Rydberg blockade on a 21-site patch of the square lattice, at detuning Δ = 4

21 atoms sit on a square grid of spacing 1 (dots are empty):
  .  .  .  1  .  .
  .  .  .  2  3  4
  .  .  5  6  7  8
  9 10 11 12 13 14
  . 15 16 17 18  .
  . 19 20 21  .  .
A radius of 1.2 blockades 30 pairs. No such pair may be doubly excited. In units of half the Rabi frequency, H = −Σ σˣᵢ − Δk on the allowed configurations, where k counts excited atoms and Δ = 4. Bound the lowest energy E₀.

Bounds, including those on Hψ/ψ, ⟨k⟩ and the cliques' levels, are rounded outwards (lower ones down, upper ones up). Widths come from the printed bounds.

Keeping the blockade only inside the cliques {1,2}, {3,7}, {4}, {5,11}, {6,12}, {8,14}, {9,10}, {13,18}, {15,16}, {17,21}, {19,20} enlarges the space, which can only lower the energy. Each clique is then a superatom whose drive grows as √size, with lowest level −(4 + √(16 + 4×2))/2 > −4.45 and −(4 + √(16 + 4×1))/2 > −4.237, so E₀ ≥ −10×4.45 − 4.237 = −48.737.

Off-diagonal elements are ≤ 0, so E₀ ≥ min Hψ/ψ for any ψ > 0 (Barta). The N(k) configurations with k excitations leave at most F(k) atoms free to be excited. Take ψ = 2.2ᵏ. Then Hψ/ψ (last column) is lowest for an excited set that leaves the most free:
k | N | such a set | its free atoms | F | −k/2.2 − 4k − 2.2F ≥
0 | 1 | {} | {1…21} | 21 | −46.2
1 | 21 | {1} | {3…21} | 19 | −46.26
2 | 180 | {1,9} | {3…8,11…21} | 17 | −46.31
3 | 826 | {1,3,8} | {5,6,9…13,15…21} | 14 | −44.17
4 | 2242 | {1,3,8,9} | {5,6,11,12,13,15…21} | 12 | −44.22
5 | 3761 | {1,4,5,7,14} | {9,10,12,15…21} | 10 | −44.28
6 | 3972 | {4,5,7,12,14,18} | {1,2,9,10,15,16,19,20,21} | 9 | −46.53
7 | 2658 | {1,4,5,7,12,14,18} | {9,10,15,16,19,20,21} | 7 | −46.59
8 | 1129 | {1,4,5,7,9,12,14,18} | {15,16,19,20,21} | 5 | −46.64
9 | 303 | {4,5,7,12,14,16,18,19,21} | {1,2,9,10} | 4 | −48.9
10 | 49 | {1,4,5,7,12,14,16,18,19,21} | {9,10} | 2 | −48.95
11 | 4 | {1,4,5,7,9,12,14,16,18,19,21} | {} | 0 | −49
So this ψ gives E₀ ≥ −49.00. From above, ψ = 5ᵏ weights the rows by N×25ᵏ, mostly k = 8 (1.1%), k = 9 (7.4%), k = 10 (30.0%) and k = 11 (61.3%). The unrounded weights give ⟨k⟩ ≥ 10.513, so E₀ ≤ −(4 + 2/5)⟨k⟩ ≤ −46.25.

Now let ψ be any function of k. Barta gives E₀ ≥ −48.8 if every ratio r(k) = ψ(k+1)/ψ(k) has F(k)r(k) ≤ 48.8 − 4k − k/r(k−1). Rounding each down:
  r(0) = 48.8/21 → 2.323
  r(1) = (48.8 − 4 − 1/2.323)/19 → 2.335
  r(2) = (48.8 − 8 − 2/2.335)/17 → 2.349
  r(3) = (48.8 − 12 − 3/2.349)/14 → 2.537
  r(4) = (48.8 − 16 − 4/2.537)/12 → 2.601
  r(5) = (48.8 − 20 − 5/2.601)/10 → 2.687
  r(6) = (48.8 − 24 − 6/2.687)/9 → 2.507
  r(7) = (48.8 − 28 − 7/2.507)/7 → 2.572
  r(8) = (48.8 − 32 − 8/2.572)/5 → 2.737
  r(9) = (48.8 − 36 − 9/2.737)/4 → 2.377
  r(10) = (48.8 − 40 − 10/2.377)/2 → 2.296
and finally 48.8 − 44 − 11/2.296 ≈ 0.0091 ≥ 0. This is a tridiagonal eigenproblem with squared off-diagonals (k+1)F(k) = 21, 38, 51, 56, 60, 60, 63, 56, 45, 40, 22. Rayleigh's upper bound replaces F(k) by its mean (k+1)N(k+1)/N(k), giving 21, 2²×180/21 ≈ 34.3, 3²×826/180 ≈ 41.3, 4²×2242/826 ≈ 43.4, 5²×3761/2242 ≈ 41.9, 6²×3972/3761 ≈ 38.0, 7²×2658/3972 ≈ 32.8, 8²×1129/2658 ≈ 27.2, 9²×303/1129 ≈ 21.7, 10²×49/303 ≈ 16.2, 11²×4/49 ≈ 9.88.

Or each excited atom brings its own factor:
atoms | neighbours | factor | true occupation ≈
1, 9 | 1: {2} | 2.22 | 0.45
4, 19 | 4: {3,8} | 3.26 | 0.95
5 | 5: {6,11} | 3.26 | 0.95
14, 21 | 14: {8,13} | 3.26 | 0.95
18 | 18: {13,17} | 3.26 | 0.95
2, 10 | 2: {1,3,6} | 2.22 | 0.45
3, 15 | 3: {2,4,7} | 1.18 | 0.0001
8, 20 | 8: {4,7,14} | 1.18 | <0.0001
6, 11 | 6: {2,5,7,12} | 1.18 | <0.0001
7, 16 | 7: {3,6,8,13} | 3.26 | 0.95
12 | 12: {6,11,13,17} | 3.26 | 0.95
13, 17 | 13: {7,12,14,18} | 1.18 | <0.0001
Of the 15,146 configurations, none is worse than the first of these three:
  {1,9} excited, {3…8,11…21} free: −8 − 2/2.22 − 8×1.18 − 9×3.26 ≥ −47.681
  {1,3,6,8,9,11,13,15,17,20} excited, none free: −40 − 2/2.22 − 8/1.18 ≥ −47.681
  {1} excited, {3…21} free: −4 − 1/2.22 − 8×1.18 − 9×3.26 − 2×2.22 ≥ −47.671
So E₀ ≥ −47.681, against −49.00 with one factor.

Barta's and Rayleigh's bounds, each optimized separately, with parameters counted after symmetry and widths relative to the 3.0243 that driving provably gains below −44:
  ψ(k), from the two tridiagonal eigenvalues (11 parameters): [−48.7953, −46.2614], 84%
  a factor per excited atom (12 parameters, 0.1 s): [−47.6633, −47.0242], 21%
  × a function of k (22 parameters, 0.3 s): [−47.1581, −47.0242], 4.4%
  × a factor per free atom (33 parameters, 4 s): [−47.0257, −47.0243], 0.046%
  × pair factors at distance 2 in the blockade graph (54 parameters, 7 s): [−47.02455, −47.02430], 0.0083%
  eigenvector (all 15,146 configurations): [−47.02431, −47.02430]

Eigenvectors also give E₀ ≥ −44.4481 at Δ = 3.75 and −49.6176 at 4.25. By concavity in Δ, the ground state's ⟨k⟩ lies between 4(47.0243 − 44.4481) = 10.3048 and 4(49.6176 − 47.0243) = 10.3732. So a measurement finds one of the 4 maximum independent sets with probability ≥ ⟨k⟩ − 10 ≥ 0.3048 (numerically 0.51).